Overlapping pair projectors on a tree of eight sites

Each site has d states, and Pᵢⱼ projects two sites on the pair state (i,j) = Σₖ|kk⟩/√d. Enclose the lowest eigenvalue E₀ of
  (a) H = −P₁₂ − 2P₂₃ − 3P₃₄ − 2P₃₅ − P₅₆ − 3P₆₇ − 3P₆₈, with d = 3
  (b) H = −P₁₂ − P₂₃ − 2P₃₄ − 2P₃₅ − P₅₆ − 2P₆₇ − 2P₆₈, with d = 5
  (c) H = −P₁₂ − P₂₃ − P₃₄ − P₃₅ − P₅₆ − P₆₇ − P₆₈, with d = 3

Bounds, including intermediate ones, are rounded outwards (lower ones down, upper ones up). Percentages come from the rounded numbers as printed.

(a) Giving each term its own lowest eigenvalue, E₀ ≥ −15. Two projectors that share a site obey PP′P = P/d², so their ranges overlap by 1/d. Divide each bond's coupling into weights w for its two ends. Around one site, Σ wP is then at most the top eigenvalue of the Gram matrix with diagonal w and other entries √(ww′)/d. That matrix is diagonal plus rank one, so a number λ, no less than any w, is at least that eigenvalue if Σ w/(dλ − (d − 1)w) ≤ 1. Split −H into the left sides of
  P₁₂ + (1/2)P₂₃ ≤ 1.1, as 1/1.3 + 0.5/2.3 ≤ 0.9867
  (3/2)P₂₃ + 3P₃₄ + 2P₃₅ ≤ 3.81, as 1.5/8.43 + 3/5.43 + 2/7.43 ≤ 0.9997
  P₅₆ + 3P₆₇ + 3P₆₈ ≤ 4.21, as 1/10.63 + 3/6.63 + 3/6.63 ≤ 0.9991
So E₀ ≥ −9.12.

For an upper bound, take 2a + 2b + c with a = (1,2)(3,4)(5,7)(6,8), b = (1,2)(3,4)(5,8)(6,7), c = (1,2)(3,5)(4,7)(6,8). Two such products, drawn together, form loops, and overlap by d^(loops − pairs). Pᵢⱼ multiplies that by 1 if i and j are an odd number of steps apart on a loop, by 1/d if an even number, and by 1/d² if on different loops. So
  ⟨a|H|a⟩ = −(7 + 8/9) = −71/9
  ⟨a|b⟩ = 1/3, ⟨a|H|b⟩ = −(1/3)(10 + 1/3 + 4/9) = −97/27
  ⟨a|c⟩ = 1/3, ⟨a|H|c⟩ = −(1/3)(9 + 6/9) = −29/9
  ⟨b|H|b⟩ = −(7 + 8/9) = −71/9
  ⟨b|c⟩ = 1/9, ⟨b|H|c⟩ = −(1/9)(12 + 1/3 + 2/9) = −113/81
  ⟨c|H|c⟩ = −(6 + 9/9) = −7
and ⟨H⟩ = [4·(−71/9) + 8·(−97/27) + 4·(−29/9) + 4·(−71/9) + 4·(−113/81) − 7]/[4 + 8·(1/3) + 4·(1/3) + 4 + 4·(1/9) + 1] = −9503/1089 ≤ −8.7263.

Hence −9.12 ≤ E₀ ≤ −8.7263, a gap of 5.6% of the trial energy's depth below the spectrum's mean (at −5/3). Numerically (uncertified) E₀ ≈ −9.0295, so the upper bound has 77% of the slack.

(b) Term by term, E₀ ≥ −11. Split −H into the left sides of
  P₁₂ + (1/2)P₂₃ ≤ 1.04, as 1/1.2 + 0.5/3.2 ≤ 0.9896
  (1/2)P₂₃ + 2P₃₄ + 2P₃₅ ≤ 2.45, as 0.5/10.25 + 2/4.25 + 2/4.25 ≤ 0.9900
  P₅₆ + 2P₆₇ + 2P₆₈ ≤ 2.51, as 1/8.55 + 2/4.55 + 2/4.55 ≤ 0.9961
So E₀ ≥ −6.

For an upper bound, take a + b + c with a = (1,2)(3,4)(5,7)(6,8), b = (1,2)(3,4)(5,8)(6,7), c = (1,2)(3,5)(4,7)(6,8). So
  ⟨a|H|a⟩ = −(5 + 6/25) = −131/25
  ⟨a|b⟩ = 1/5, ⟨a|H|b⟩ = −(1/5)(7 + 1/5 + 3/25) = −183/125
  ⟨a|c⟩ = 1/5, ⟨a|H|c⟩ = −(1/5)(7 + 4/25) = −179/125
  ⟨b|H|b⟩ = −(5 + 6/25) = −131/25
  ⟨b|c⟩ = 1/25, ⟨b|H|c⟩ = −(1/25)(9 + 1/5 + 1/25) = −231/625
  ⟨c|H|c⟩ = −(5 + 6/25) = −131/25
and ⟨H⟩ = [−131/25 + 2·(−183/125) + 2·(−179/125) − 131/25 + 2·(−231/625) − 131/25]/[1 + 2·(1/5) + 2·(1/5) + 1 + 2·(1/25) + 1] ≤ −5.7348.

Hence −6 ≤ E₀ ≤ −5.7348, a gap of 5.0% of the trial energy's depth below the spectrum's mean (at −11/25).

(c) Term by term, E₀ ≥ −7. Split −H into the left sides of
  P₁₂ + (1/2)P₂₃ ≤ 1.1, as 1/1.3 + 0.5/2.3 ≤ 0.9867
  (1/2)P₂₃ + P₃₄ + P₃₅ ≤ 1.46, as 0.5/3.38 + 1/2.38 + 1/2.38 ≤ 0.9883
  P₅₆ + P₆₇ + P₆₈ ≤ 5/3, as 1/3 + 1/3 + 1/3 = 1
So E₀ ≥ −317/75 ≥ −4.2267.

For an upper bound, take a + b + c with a = (1,2)(3,4)(5,6)(7,8), b = (1,2)(3,4)(5,7)(6,8), c = (1,2)(3,4)(5,8)(6,7). So
  ⟨a|H|a⟩ = −(3 + 4/9) = −31/9
  ⟨a|b⟩ = 1/3, ⟨a|H|b⟩ = −(1/3)(4 + 1/3 + 2/9) = −41/27
  ⟨a|c⟩ = 1/3, ⟨a|H|c⟩ = −(1/3)(4 + 1/3 + 2/9) = −41/27
  ⟨b|H|b⟩ = −(3 + 4/9) = −31/9
  ⟨b|c⟩ = 1/3, ⟨b|H|c⟩ = −(1/3)(4 + 1/3 + 2/9) = −41/27
  ⟨c|H|c⟩ = −(3 + 4/9) = −31/9
and ⟨H⟩ = [−31/9 + 2·(−41/27) + 2·(−41/27) − 31/9 + 2·(−41/27) − 31/9]/[1 + 2·(1/3) + 2·(1/3) + 1 + 2·(1/3) + 1] = −35/9 ≤ −3.8888.

Hence −4.2267 ≤ E₀ ≤ −3.8888, a gap of 11% of the trial energy's depth below the spectrum's mean (at −7/9). Numerically E₀ ≈ −4.1128, so the upper bound has 66% of the slack.